Local energies for Rydberg atoms with blockade on a triangle with three tails

The bonds ⟨ij⟩ are 1–2, 1–3, 1–4, 2–3, 2–5, 3–6. Each atom is 0 or 1 (excited, at energy δ), and bonded atoms are never both excited. Each allowed flip has amplitude −g. Enclose the lowest eigenvalue E₀ for
  (a) g = 2 on sites 1, 2, 3 and 1 elsewhere; δ = 4 on sites 1, 2, 3 and −4 elsewhere
  (b) g = 2 on sites 1, 2, 3 and 3 elsewhere; δ = −3 on sites 1, 2, 3 and −2 elsewhere

Bounds are rounded outwards (lower ones down, upper ones up). Percentages come from the rounded numbers as printed.

(a) No off-diagonal element is positive, so by Perron–Frobenius some ground state is nonnegative and has every symmetry. Up to the site permutations (1 2 3)(4 5 6) and (1 2)(4 5), the amplitudes (with their weights) are ψ₁ on 000000 (1), ψ₂ on 100000 (3), ψ₃ on 000100 (3), ψ₄ on 100010 (6), ψ₅ on 000110 (3), ψ₆ on 100011 (3), ψ₇ on 000111 (1). The weight w counts the configurations that share an amplitude. H is symmetric for the squared norm Σ wψ², and ⟨H⟩ = Σ wψ(Hψ)/Σ wψ². On the amplitudes, H acts as
  (Hψ)₁ = −6ψ₂ − 3ψ₃
  (Hψ)₂ = −2ψ₁ + 4ψ₂ − 2ψ₄
  (Hψ)₃ = −ψ₁ − 4ψ₃ − 4ψ₄ − 2ψ₅
  (Hψ)₄ = −ψ₂ − 2ψ₃ − ψ₆
  (Hψ)₅ = −2ψ₃ − 8ψ₅ − 2ψ₆ − ψ₇
  (Hψ)₆ = −2ψ₄ − 2ψ₅ − 4ψ₆
  (Hψ)₇ = −3ψ₅ − 12ψ₇
The row sums are −9, 0, −11, −4, −13, −8, −15, so E₀ ≥ −15 (Gershgorin).

For any positive ψ, the lowest level is a weighted average of the entry-by-entry ratios Hψ/ψ, as the overlap of ψ with that nonnegative ground state shows. So the least ratio is a lower bound (Barta), while ⟨H⟩ is an upper bound. ψ = (1, 1, 1, 1, 2, 1, 6) gives Hψ = (−9, 0, −13, −4, −26, −10, −78), with ratios −9, 0, −13, −4, −13, −10, −13. The least gives E₀ ≥ −13, and ⟨H⟩ = (−9 − 39 − 24 − 156 − 30 − 468)/(1 + 3 + 3 + 6 + 12 + 3 + 36) = −363/32 ≤ −11.3437.

ψ = (1, 1, 2, 1, 6, 2, 20) gives Hψ = (−12, 0, −25, −7, −76, −22, −258), with ratios of about −12, 0, −12.5, −7, −12.67, −11, −12.9. The least gives E₀ ≥ −129/10 = −12.9, and ⟨H⟩ = (−12 − 150 − 42 − 1368 − 132 − 5160)/(1 + 3 + 12 + 6 + 108 + 12 + 400) = −3432/271 ≤ −12.6642.

ψ = (3, 1, 7, 2, 24, 6, 89) gives Hψ = (−27, −6, −87, −21, −307, −76, −1140), with ratios of about −9, −6, −12.43, −10.5, −12.79, −12.67, −12.81. The least gives E₀ ≥ −1140/89 ≥ −12.8090, and ⟨H⟩ = (−81 − 18 − 1827 − 252 − 22104 − 1368 − 101460)/(9 + 3 + 147 + 24 + 1728 + 108 + 7921) ≤ −12.7877.

Hence −12.8090 ≤ E₀ ≤ −12.7877, a gap of 2.7% of the trial energy's depth below the best unsymmetrized configuration (at −12). Numerically (uncertified) E₀ ≈ −12.7929, so the lower bound has 76% of the slack.

(b) Now
  (Hψ)₁ = −6ψ₂ − 9ψ₃
  (Hψ)₂ = −2ψ₁ − 3ψ₂ − 6ψ₄
  (Hψ)₃ = −3ψ₁ − 2ψ₃ − 4ψ₄ − 6ψ₅
  (Hψ)₄ = −3ψ₂ − 2ψ₃ − 5ψ₄ − 3ψ₆
  (Hψ)₅ = −6ψ₃ − 4ψ₅ − 2ψ₆ − 3ψ₇
  (Hψ)₆ = −6ψ₄ − 2ψ₅ − 7ψ₆
  (Hψ)₇ = −9ψ₅ − 6ψ₇
The row sums are −15, −11, −15, −13, −15, −15, −15, so E₀ ≥ −15.

ψ = (14, 9, 16, 11, 18, 14, 20) gives Hψ = (−198, −121, −226, −156, −256, −200, −282), with ratios of about −14.14, −13.44, −14.125, −14.18, −14.22, −14.29, −14.1. The least gives E₀ ≥ −100/7 ≥ −14.2858, and ⟨H⟩ = (−2772 − 3267 − 10848 − 10296 − 13824 − 8400 − 5640)/(196 + 243 + 768 + 726 + 972 + 588 + 400) ≤ −14.1399.

ψ = (49, 30, 57, 39, 65, 51, 72) gives Hψ = (−693, −422, −807, −552, −920, −721, −1017), with ratios of about −14.14, −14.07, −14.16, −14.15, −14.15, −14.14, −14.125. The least gives E₀ ≥ −269/19 ≥ −14.1579, and ⟨H⟩ = (−33957 − 37980 − 137997 − 129168 − 179400 − 110313 − 73224)/(2401 + 2700 + 9747 + 9126 + 12675 + 7803 + 5184) ≤ −14.1437.

Hence −14.1579 ≤ E₀ ≤ −14.1437, a gap of 0.20% of the trial energy's depth below the best unsymmetrized configuration (at −7). Numerically E₀ ≈ −14.1438, so the lower bound has over 99% of the slack.